Which solvable potential comes closest to a potential that changes its power in five dimensions?

In the continuum in five dimensions, H = −∇² + V(r) (ħ = 1, mass ½), with V(r) = 30(1 + r²)^(1/4). With n radial nodes, bound the levels (n = 0, ℓ = 0), (n = 1, ℓ = 0), (n = 0, ℓ = 2) and (n = 1, ℓ = 1) by pointwise comparison with solvable potentials. Errors, in brackets, are relative to the kinetic energy.

Bounds are rounded outwards (lower ones down, upper ones up). Errors and the gap come from the printed numbers.

Let U be V plus the centrifugal term. If U − W ≥ c everywhere, min–max puts each level above c plus W's level, and U − W ≤ c puts it below. Each c is proved in interval arithmetic, for rounded parameters. Only some of the forms tried are listed. On each side the last is the best, leaving aside any that barely improves on a simpler one. Errors are measured from the middle of the node count's interval.

For n = 0, ℓ = 0, U = 30(1 + r²)^(1/4) + 2/r², and a validated node count gives 41.3352 < E < 41.3353, with a kinetic energy near 4.80.
- The Coulomb form, W = s(s − 1)/r² − b/r, has the level −b²/(2n + 2s)². With s = 2 and b = 8.29: W = 2/r² − 8.29/r and U − W ≥ 43.956, tightest at r ≈ 0.97. Adding −(8.29/4)² ≈ −4.295 gives E ≥ 39.66 (35%).
- The Pöschl–Teller form, W = α²s(s − 1)/sinh²(αr) − α²b(b + 1) sech²(αr), has the level −α²(b − s − 2n)² if b > s + 2n. With α = 0.5, s = 1.97 and b = 9.32: W = 0.477725/sinh²(0.5r) − 24.0456 sech²(0.5r) and U − W ≥ 54.8028, tightest at r ≈ 0.64 and 1.4. Adding −(0.5·7.35)² ≈ −13.5056 gives E ≥ 41.297 (0.80%).
- From below, the search found no gain from moving s away from 2 in the Coulomb form.
- The oscillator form, W = s(s − 1)/r² + b²r², has the level b(4n + 2s + 1). With s = 2 and b = 2.02: W = 2/r² + 4.0804r² and U − W ≤ 31.642, tightest at r ≈ 1.1. Adding 2.02·5 ≈ 10.100 gives E ≤ 41.75 (8.6%).
- The trigonometric Rosen–Morse form, W = s(s − 1)α²/sin²(αr) − bα cot(αr), has the level −b²/(2n + 2s)² + α²(n + s)² inside a wall at π/α. With α = 0.99, s = 2.68 and b = 9.31: W = 4.41280224/sin²(0.99r) − 9.2169 cot(0.99r) and U − W ≤ 37.529, tightest at r ≈ 0.64 and 1.4. Adding 2.6532² − (9.31/5.36)² ≈ 4.023 gives E ≤ 41.56 (4.7%).
- From above, the search found no gain from moving s away from 2 in the oscillator form.
The gap is 5.5%. This is how far the two best curves lie from U:
r | 0.43 | 0.7 | 1.1 | 1.5 | 1.9
probability inside r | 2% | 15% | 55% | 87% | 98%
Pöschl–Teller, below | 0.104 | 0.004 | 0.021 | 0.005 | 0.201
trigonometric Rosen–Morse, above | 0.962 | 0.015 | 0.098 | 0.013 | 0.837

For n = 1, ℓ = 0, U = 30(1 + r²)^(1/4) + 2/r², and a validated node count gives 47.996 < E < 47.997, with a kinetic energy near 6.94.
- Coulomb, with s = 2 and b = 14.5: W = 2/r² − 14.5/r and U − W ≥ 49.556, tightest at r ≈ 1.3. Adding −(14.5/6)² ≈ −5.840 gives E ≥ 43.71 (62%).
- Pöschl–Teller, with α = 0.43, s = 1.96 and b = 12: W = 0.34790784/sinh²(0.43r) − 28.8444 sech²(0.43r) and U − W ≥ 59.843, tightest at r ≈ 0.56 and 2.0. Adding −(0.43·8.04)² ≈ −11.952 gives E ≥ 47.89 (1.5%).
- Oscillator, with s = 2 and b = 1.69: W = 2/r² + 2.8561r² and U − W ≤ 33.898, tightest at r ≈ 1.6. Adding 1.69·9 ≈ 15.210 gives E ≤ 49.11 (16%).
- Trigonometric Rosen–Morse, with α = 0.79, s = 2.91 and b = 13.3: W = 3.46881021/sin²(0.79r) − 10.507 cot(0.79r) and U − W ≤ 41.797, tightest at r ≈ 0.60 and 2.0. Adding 3.0889² − (13.3/7.82)² ≈ 6.649 gives E ≤ 48.45 (6.5%).

For n = 0, ℓ = 2, U = 30(1 + r²)^(1/4) + 12/r², and a validated node count gives 48.6349 < E < 48.6350, with a kinetic energy near 7.32.
- Coulomb, with s = 4 and b = 21.3: W = 12/r² − 21.3/r and U − W ≥ 54.479, tightest at r ≈ 1.5. Adding −(21.3/8)² ≈ −7.089 gives E ≥ 47.39 (17%).
- Pöschl–Teller, with α = 0.37, s = 3.83 and b = 14.5: W = 1.48384541/sinh²(0.37r) − 30.768275 sech²(0.37r) and U − W ≥ 64.1846, tightest at r ≈ 2.0. Adding −(0.37·10.67)² ≈ −15.5859 gives E ≥ 48.598 (0.50%).
- Oscillator, with s = 4 and b = 1.69: W = 12/r² + 2.8561r² and U − W ≤ 33.898, tightest at r ≈ 1.6. Adding 1.69·9 ≈ 15.210 gives E ≤ 49.11 (6.5%).
- Trigonometric Rosen–Morse, with α = 0.59, s = 5.29 and b = 25.7: W = 7.89981621/sin²(0.59r) − 15.163 cot(0.59r) and U − W ≤ 44.8668, tightest at r ≈ 1.2 and 2.0. Adding 3.1211² − (25.7/10.58)² ≈ 3.8407 gives E ≤ 48.708 (1.0%).

For n = 1, ℓ = 1, U = 30(1 + r²)^(1/4) + 6/r², and a validated node count gives 51.1301 < E < 51.1302, with a kinetic energy near 7.92.
- Coulomb, with s = 3 and b = 21.1: W = 6/r² − 21.1/r and U − W ≥ 54.346, tightest at r ≈ 1.5. Adding −(21.1/8)² ≈ −6.9564 gives E ≥ 47.38 (47%).
- Pöschl–Teller, with α = 0.38, s = 2.9 and b = 14.3: W = 0.795644/sinh²(0.38r) − 31.593276 sech²(0.38r) and U − W ≥ 63.7926, tightest at r ≈ 2.3. Adding −(0.38·9.4)² ≈ −12.7592 gives E ≥ 51.033 (1.2%).
- Oscillator, with s = 3 and b = 1.55: W = 6/r² + 2.4025r² and U − W ≤ 35.287, tightest at r ≈ 1.9. Adding 1.55·11 ≈ 17.050 gives E ≤ 52.34 (15%).
- Trigonometric Rosen–Morse, with α = 0.63, s = 4.18 and b = 21.2: W = 5.27575356/sin²(0.63r) − 13.356 cot(0.63r) and U − W ≤ 44.926, tightest at r ≈ 0.83 and 2.3. Adding 3.2634² − (21.2/10.36)² ≈ 6.462 gives E ≤ 51.39 (3.3%).

By these comparisons, the step from (n = 1, ℓ = 0) up to (n = 0, ℓ = 2) is between 0.14 and 0.82, which proves their order.